B₂⁸⁺ at a bond length of 0.4: a two-sided bound from Temple's inequality, with a James–Coolidge function

Electrons 1 and 2 move around two fixed nuclei on the z axis: A, of charge 5, at z = −0.2, and B, of charge 5, at z = 0.2. Electron 1's distances from them are a₁ and b₁, electron 2's are a₂ and b₂, u is the distance between the electrons, and ∇ acts on the coordinates of both. E is the ground-state energy. In atomic units, without the constant Coulomb energy between A and B,
  H = −∇²/2 + V, with V = −5/a₁ − 5/a₂ − 5/b₁ − 5/b₂ + 1/u.
The task is to bound E from both sides, without a basis set. Proved bounds are rounded outwards at each step, starting from unrounded values, and the window comes from the printed bounds.

Use the prolate spheroidal coordinates λ₁ = (a₁ + b₁)/0.4 and μ₁ = (a₁ − b₁)/0.4, let p₁ = λ₁² − μ₁², and likewise for electron 2, so that V = 1/u − 50λ₁/p₁ − 50λ₂/p₂. The ground state is unique and positive, so it is a function of λ₁, μ₁, λ₂, μ₂ and u that is symmetric in 1 and 2, and even when μ₁ and μ₂ both change sign. With Δ = ∇²,
  |∇λ₁|² = 25(λ₁² − 1)/p₁, |∇μ₁|² = 25(1 − μ₁²)/p₁, |∇u|² = 2, Δλ₁ = 50λ₁/p₁, Δμ₁ = −50μ₁/p₁, Δu = 4/u,
  ∇λ₁·∇u = (λ₁(p₁ − λ₂² − μ₂² + 25u²) + 2λ₂μ₁μ₂)/(2up₁),
  ∇μ₁·∇u = −(μ₁(−p₁ − λ₂² − μ₂² + 25u²) + 2λ₁λ₂μ₂)/(2up₁),
and likewise with 1 and 2 exchanged. The other products of gradients are 0.

Let E₁ be the next level among states of this form. On these states (H − E)(H − E₁) ≥ 0, as no level lies between. For a trial state with mean ⟨H⟩ < E₁ and variance σ² = ⟨H²⟩ − ⟨H⟩², that gives
  ⟨H⟩ − σ²/(E₁ − ⟨H⟩) ≤ E ≤ ⟨H⟩ (Temple's inequality).
E₁ may be replaced by a proved lower bound that is still above ⟨H⟩, but not by a variational estimate, which is too high. So first bound E₁ from below.

Leaving out the repulsion can only lower each level, and leaves sums of two orbital energies. The two orbitals have opposite angular momenta about the axis, and a larger angular momentum costs more. The lowest such state of this form is 1σg², and every other is at least as high as 1σg2σg, 1σu² or 1πu².

To bound the orbital energies from below, let T = (k² − ∇²)/2 for one electron, and let −U be its attraction to the nuclei. By the Birman–Schwinger principle, it has as many levels below −k²/2 as kT⁻¹U has eigenvalues above k. For one nucleus of charge Z, that operator's eigenvalues are Z/n, and its eigenfunctions are the Sturmians of shell n, which are hydrogen-like orbitals that all have the exponent k. Keep the shells n ≤ N on each nucleus, and raise its other eigenvalues to Z/(N + 1). The result is the constant 10/(N + 1) plus an operator of finite rank, whose eigenvalues come from the Sturmians' overlaps, such as (1 + kR) exp(−kR) for two 1s Sturmians a distance R apart. Solving for k, separately for each parity in x, y and z, gives these lower bounds:
  orbital | N = 1 | N = 2 | N = 3
  1σg | −31.50 | −28.51 | −27.97
  2σg | −12.51 | −9.92 | −9.34
  1σu | −23.86 | −18.68 | −17.51
  1πu | −12.51 | −10.98 | −10.79
Those for N = 3 were verified in interval arithmetic. They give −37.31 for 1σg2σg, −35.02 for 1σu² and −21.58 for 1πu², which proves E₁ ≥ −37.31.

Now take ψ = P exp(−S), with P a polynomial and S = α(λ₁ + λ₂). Then
  Hψ = (WP + ∇S·∇P − ΔP/2) exp(−S), with W = V + ΔS/2 − |∇S|²/2.
If every term of P has a factor 1 + u/2 or u², the pole 1/u cancels. The variance is the mean square of Hψ/ψ − ⟨H⟩, the deviation of the local energy. The tables of regions show where that is large, but do not steer the search. Each round screens the unused terms in a fixed list of 42, with rough integrals and exponents. It shortlists the three that look best and, at random, up to three that look poorer, optimizes these more accurately, and keeps whichever gives the least σ². From round 4 on, it also keeps the runner-up, not counting near-ties, if that cuts σ² by a further 12% or so. For each state that is kept, P is optimized again after S is rounded. These rounds are only computed, and the last state is then treated rigorously.

Start with S = 1.4(λ₁ + λ₂) and P = 1 + u/2.
Then ⟨H⟩ ≈ −50.8 and σ² ≈ 110. Temple's correction is about 110/13 ≈ 8.5.

Round 1. Of five regions, which may overlap, these have the largest shares of the variance:
  region | probability | share of σ² | mean deviation there
  u < 0.2 | 12% | 21% | 2
  an electron within 0.05 of a nucleus | 3% | 52% | −35
  μ₁μ₂ < −0.4 | 9% | 25% | −11
With the parameters that minimize σ² for each shortlisted term:
  term | its coefficient | ⟨H⟩ | σ²
  u²(λ₁² + λ₂²) | 0.072 | −50.69 | 103
  (1 + u/2)(λ₁³ + λ₂³) | 0.016 | −50.71 | 103
  (1 + u/2)(μ₁² + μ₂²) | 0.49 | −51.89 | 3.81
  (1 + u/2)(λ₁μ₁² + λ₂μ₂²) | 0.46 | −51.66 | 19.8
  (1 + u/2)(λ₁μ₂² + λ₂μ₁²) | 0.24 | −51.78 | 16.1
  u²(λ₁μ₁² + λ₂μ₂²) | 1.2 | −50.90 | 77.1
Keep (1 + u/2)(μ₁² + μ₂²). Rounded, S = 1.36(λ₁ + λ₂) and P = (1 + u/2)(1 + 0.5(μ₁² + μ₂²)).
Then ⟨H⟩ ≈ −51.89 and σ² ≈ 3.8. Temple's correction is about 3.8/15 ≈ 0.25.

Round 2. Of five regions, which may overlap, these have the largest shares of the variance:
  region | probability | share of σ² | mean deviation there
  u < 0.2 | 10% | 29% | −1.4
  an electron within 0.05 of a nucleus | 4% | 30% | −1
  μ₁μ₂ > 0.4 | 11% | 27% | −0.8
With the parameters that minimize σ² for each shortlisted term:
  term | its coefficient | ⟨H⟩ | σ²
  u²(λ₁μ₂² + λ₂μ₁²) | no gain (meaning under about 1%)
  μ₁²μ₂²(1 + u/2) | 0.20 | −51.90 | 2.06
  (1 + u/2)(λ₁λ₂μ₁² + λ₁λ₂μ₂²) | no gain
  (1 + u/2)(μ₁⁴μ₂² + μ₁²μ₂⁴) | 0.095 | −51.90 | 1.67
  (1 + u/2)(λ₁μ₁²μ₂² + λ₂μ₁²μ₂²) | 0.065 | −51.90 | 2.26
  λ₁λ₂μ₁μ₂(1 + u/2) | no gain
Keep (1 + u/2)(μ₁⁴μ₂² + μ₁²μ₂⁴). Rounded, S = 1.35(λ₁ + λ₂) and P = (1 + u/2)(1 + 0.46(μ₁² + μ₂²) + 0.1(μ₁⁴μ₂² + μ₁²μ₂⁴)).
Then ⟨H⟩ ≈ −51.90 and σ² ≈ 1.7. Temple's correction is about 1.7/15 ≈ 0.11.

Round 3. Of five regions, which may overlap, these have the largest shares of the variance:
  region | probability | share of σ² | mean deviation there
  u < 0.2 | 10% | 24% | −1.1
  an electron over 0.5 from both nuclei | 8% | 13% | 1.0
  μ₁μ₂ > 0.4 | 11% | 16% | −0.2
With the parameters that minimize σ² for each shortlisted term:
  term | its coefficient | ⟨H⟩ | σ²
  u²(λ₁ + λ₂) | −0.056 | −51.92 | 1.20
  u²(λ₁μ₁μ₂ + λ₂μ₁μ₂) | no gain
  (1 + u/2)(λ₁²μ₁μ₂ + λ₂²μ₁μ₂) | no gain
  u² | −0.32 | −51.92 | 1.03
  u³ | −0.27 | −51.92 | 1.28
Keep u². Rounded, S = 1.33(λ₁ + λ₂) and P = (1 + u/2)(1 + 0.45(μ₁² + μ₂²) + 0.09(μ₁⁴μ₂² + μ₁²μ₂⁴)) − 0.3u².
Then ⟨H⟩ ≈ −51.92 and σ² ≈ 1.1. Temple's correction is about 1.1/15 ≈ 0.073.

Round 4. Of five regions, which may overlap, these have the largest shares of the variance:
  region | probability | share of σ² | mean deviation there
  u < 0.2 | 11% | 19% | −0.5
  an electron within 0.05 of a nucleus | 4% | 21% | −0.7
  μ₁μ₂ > 0.4 | 12% | 19% | 0.1
With the parameters that minimize σ² for each shortlisted term:
  term | its coefficient | ⟨H⟩ | σ²
  (1 + u/2)(μ₁³μ₂ + μ₁μ₂³) | no gain
  (1 + u/2)(λ₁³ + λ₂³) | no gain
  (1 + u/2)(λ₁μ₁⁴ + λ₂μ₂⁴) | 0.016 | −51.919 | 0.910
  u²(μ₁² + μ₂²) | −0.12 | −51.919 | 0.904
  (1 + u/2)(μ₁⁴ + μ₂⁴) | 0.023 | −51.919 | 0.861
The table's best two together give σ² ≈ 0.699.
Keep (1 + u/2)(μ₁⁴ + μ₂⁴) and u²(μ₁² + μ₂²). Rounded, S = 1.32(λ₁ + λ₂) and P = (1 + u/2)(1 + 0.44(μ₁² + μ₂²) + 0.09(μ₁⁴μ₂² + μ₁²μ₂⁴) + 0.03(μ₁⁴ + μ₂⁴)) − 0.3u² − 0.15u²(μ₁² + μ₂²).
Then ⟨H⟩ ≈ −51.917 and σ² ≈ 0.72. Temple's correction is about 0.72/15 ≈ 0.048.

Round 5. Of five regions, which may overlap, these have the largest shares of the variance:
  region | probability | share of σ² | mean deviation there
  u < 0.2 | 11% | 15% | −0.4
  μ₁μ₂ > 0.4 | 12% | 14% | 0.3
  μ₁μ₂ < −0.4 | 13% | 30% | −1.0
With the parameters that minimize σ² for each shortlisted term:
  term | its coefficient | ⟨H⟩ | σ²
  (1 + u/2)(λ₁μ₁μ₂ + λ₂μ₁μ₂) | −0.026 | −51.925 | 0.491
  μ₁²μ₂²(1 + u/2) | 0.14 | −51.919 | 0.519
  μ₁μ₂(1 + u/2) | −0.065 | −51.925 | 0.523
  (1 + u/2)(λ₁μ₂² + λ₂μ₁²) | no gain
  μ₁²μ₂²u² | no gain
  u²(λ₁² + λ₂²) | no gain
The table's best two together give σ² ≈ 0.317.
Keep (1 + u/2)(λ₁μ₁μ₂ + λ₂μ₁μ₂) and μ₁²μ₂²(1 + u/2). Rounded, S = 1.32(λ₁ + λ₂) and P = (1 + u/2)(1 + 0.42(μ₁² + μ₂²) + 0.03(μ₁⁴μ₂² + μ₁²μ₂⁴) + 0.04(μ₁⁴ + μ₂⁴) − 0.025(λ₁μ₁μ₂ + λ₂μ₁μ₂) + 0.14μ₁²μ₂²) − 0.35u² − 0.2u²(μ₁² + μ₂²).
Then ⟨H⟩ ≈ −51.927 and σ² ≈ 0.32. Temple's correction is about 0.32/15 ≈ 0.021.

Round 6. With the parameters that minimize σ² for each shortlisted term:
  term | its coefficient | ⟨H⟩ | σ²
  u⁴ | 0.080 | −51.926 | 0.290
  u³ | 0.15 | −51.926 | 0.281
  (1 + u/2)(λ₁² + λ₂²) | −0.0048 | −51.927 | 0.287
  μ₁μ₂u³ | no gain
The table's best two together give σ² ≈ 0.213.
Keep u³ and (1 + u/2)(λ₁² + λ₂²). Rounded, S = 1.3(λ₁ + λ₂) and P = (1 + u/2)(1 + 0.41(μ₁² + μ₂²) + 0.03(μ₁⁴μ₂² + μ₁²μ₂⁴) + 0.04(μ₁⁴ + μ₂⁴) − 0.023(λ₁μ₁μ₂ + λ₂μ₁μ₂) + 0.13μ₁²μ₂² − 0.008(λ₁² + λ₂²)) − 0.45u² − 0.24u²(μ₁² + μ₂²) + 0.23u³.
Then ⟨H⟩ ≈ −51.928 and σ² ≈ 0.22. Temple's correction is about 0.22/15 ≈ 0.015.

Round 7. Of five regions, which may overlap, these have the largest shares of the variance:
  region | probability | share of σ² | mean deviation there
  u < 0.2 | 11% | 20% | within ±0.05
  μ₁μ₂ > 0.4 | 11% | 24% | 0.2
  μ₁μ₂ < −0.4 | 14% | 22% | −0.1
With the parameters that minimize σ² for each shortlisted term:
  term | its coefficient | ⟨H⟩ | σ²
  (1 + u/2)(λ₁²μ₁μ₂ + λ₂²μ₁μ₂) | 0.0091 | −51.929 | 0.176
  u²(λ₁μ₁μ₂ + λ₂μ₁μ₂) | 0.033 | −51.929 | 0.181
  u²(λ₁² + λ₂²) | no gain
One more, within 2% of the best, is left out of the table.
Keep (1 + u/2)(λ₁²μ₁μ₂ + λ₂²μ₁μ₂). Rounded, S = 1.3(λ₁ + λ₂) and P = (1 + u/2)(1 + 0.41(μ₁² + μ₂²) + 0.029(μ₁⁴μ₂² + μ₁²μ₂⁴) + 0.04(μ₁⁴ + μ₂⁴) − 0.04(λ₁μ₁μ₂ + λ₂μ₁μ₂) + 0.13μ₁²μ₂² − 0.0083(λ₁² + λ₂²) + 0.009(λ₁²μ₁μ₂ + λ₂²μ₁μ₂)) − 0.48u² − 0.24u²(μ₁² + μ₂²) + 0.28u³.
Then ⟨H⟩ ≈ −51.929 and σ² ≈ 0.18. Temple's correction is about 0.18/15 ≈ 0.012.

Round 8. With the parameters that minimize σ² for each shortlisted term:
  term | its coefficient | ⟨H⟩ | σ²
  u²(μ₁³μ₂ + μ₁μ₂³) | −0.020 | −51.929 | 0.174
  (1 + u/2)(λ₁²μ₂² + λ₂²μ₁²) | −0.0023 | −51.929 | 0.163
  u²(λ₁μ₁μ₂ + λ₂μ₁μ₂) | 0.016 | −51.929 | 0.171
  (1 + u/2)(λ₁μ₁²μ₂² + λ₂μ₁²μ₂²) | −0.018 | −51.929 | 0.162
  (1 + u/2)(λ₁ + λ₂) | 0.053 | −51.929 | 0.141
  (1 + u/2)(λ₁²λ₂ + λ₁λ₂²) | −0.00045 | −51.929 | 0.173
Keep (1 + u/2)(λ₁ + λ₂). Rounded, S = 1.33(λ₁ + λ₂) and P = (1 + u/2)(1 + 0.46(μ₁² + μ₂²) + 0.03(μ₁⁴μ₂² + μ₁²μ₂⁴) + 0.05(μ₁⁴ + μ₂⁴) − 0.05(λ₁μ₁μ₂ + λ₂μ₁μ₂) + 0.14μ₁²μ₂² − 0.016(λ₁² + λ₂²) + 0.011(λ₁²μ₁μ₂ + λ₂²μ₁μ₂) + 0.061(λ₁ + λ₂)) − 0.6u² − 0.22u²(μ₁² + μ₂²) + 0.33u³.
Then ⟨H⟩ ≈ −51.929 and σ² ≈ 0.15. Temple's correction is about 0.15/15 ≈ 0.010.

Round 9. Of five regions, which may overlap, these have the largest shares of the variance:
  region | probability | share of σ² | mean deviation there
  u < 0.2 | 11% | 27% | −0.1
  an electron over 0.5 from both nuclei | 7% | 21% | −0.2
  μ₁μ₂ > 0.4 | 11% | 29% | −0.1
With the parameters that minimize σ² for each shortlisted term:
  term | its coefficient | ⟨H⟩ | σ²
  (1 + u/2)(λ₁²μ₂² + λ₂²μ₁²) | no gain
  (1 + u/2)(λ₁³ + λ₂³) | 0.0039 | −51.930 | 0.113
  λ₁λ₂(1 + u/2) | −0.010 | −51.929 | 0.127
  (1 + u/2)(λ₁²λ₂ + λ₁λ₂²) | −0.0015 | −51.929 | 0.124
Keep (1 + u/2)(λ₁³ + λ₂³). Rounded, S = 1.33(λ₁ + λ₂) and P = (1 + u/2)(1 + 0.48(μ₁² + μ₂²) + 0.033(μ₁⁴μ₂² + μ₁²μ₂⁴) + 0.05(μ₁⁴ + μ₂⁴) − 0.05(λ₁μ₁μ₂ + λ₂μ₁μ₂) + 0.15μ₁²μ₂² − 0.041(λ₁² + λ₂²) + 0.011(λ₁²μ₁μ₂ + λ₂²μ₁μ₂) + 0.106(λ₁ + λ₂) + 0.004(λ₁³ + λ₂³)) − 0.6u² − 0.23u²(μ₁² + μ₂²) + 0.3u³.
Then ⟨H⟩ ≈ −51.929 and σ² ≈ 0.12. Temple's correction is about 0.12/15 ≈ 0.0080.

Round 10. With the parameters that minimize σ² for each shortlisted term:
  term | its coefficient | ⟨H⟩ | σ²
  λ₁λ₂(1 + u/2) | −0.0089 | −51.930 | 0.104
  u⁴ | −0.19 | −51.930 | 0.103
  (1 + u/2)(λ₁λ₂μ₁² + λ₁λ₂μ₂²) | no gain
  (1 + u/2)(λ₁²λ₂ + λ₁λ₂²) | −0.0013 | −51.930 | 0.101
  μ₁μ₂(1 + u/2) | no gain
  (1 + u/2)(λ₁μ₁²μ₂² + λ₂μ₁²μ₂²) | no gain
Keep (1 + u/2)(λ₁²λ₂ + λ₁λ₂²). Rounded, S = 1.33(λ₁ + λ₂) and P = (1 + u/2)(1 + 0.49(μ₁² + μ₂²) + 0.034(μ₁⁴μ₂² + μ₁²μ₂⁴) + 0.05(μ₁⁴ + μ₂⁴) − 0.05(λ₁μ₁μ₂ + λ₂μ₁μ₂) + 0.15μ₁²μ₂² − 0.038(λ₁² + λ₂²) + 0.012(λ₁²μ₁μ₂ + λ₂²μ₁μ₂) + 0.11(λ₁ + λ₂) + 0.004(λ₁³ + λ₂³) − 0.0013(λ₁²λ₂ + λ₁λ₂²)) − 0.66u² − 0.23u²(μ₁² + μ₂²) + 0.39u³.
Then ⟨H⟩ ≈ −51.930 and σ² ≈ 0.10. Temple's correction is about 0.10/15 ≈ 0.0067.
One more round still finds a gain, but only 10 rounds were planned, so stop here.

For the last state kept, Neumann's expansion of 1/u reduces the integrals to one dimension, where they were enclosed in interval arithmetic. One term of (Hψ)² has a factor 1/u², which that expansion can't treat. It is the square of a vector's component along the line between the electrons, and where they are close it was bounded by the whole vector's square, which adds a little to the variance. The result is ⟨H⟩ ≈ −51.929656 and σ² ≤ 0.106. Temple's correction is at most 0.106/14.6 ≤ 0.00727, which proves −51.93693 ≤ E ≤ −51.92965, a window of 0.0073.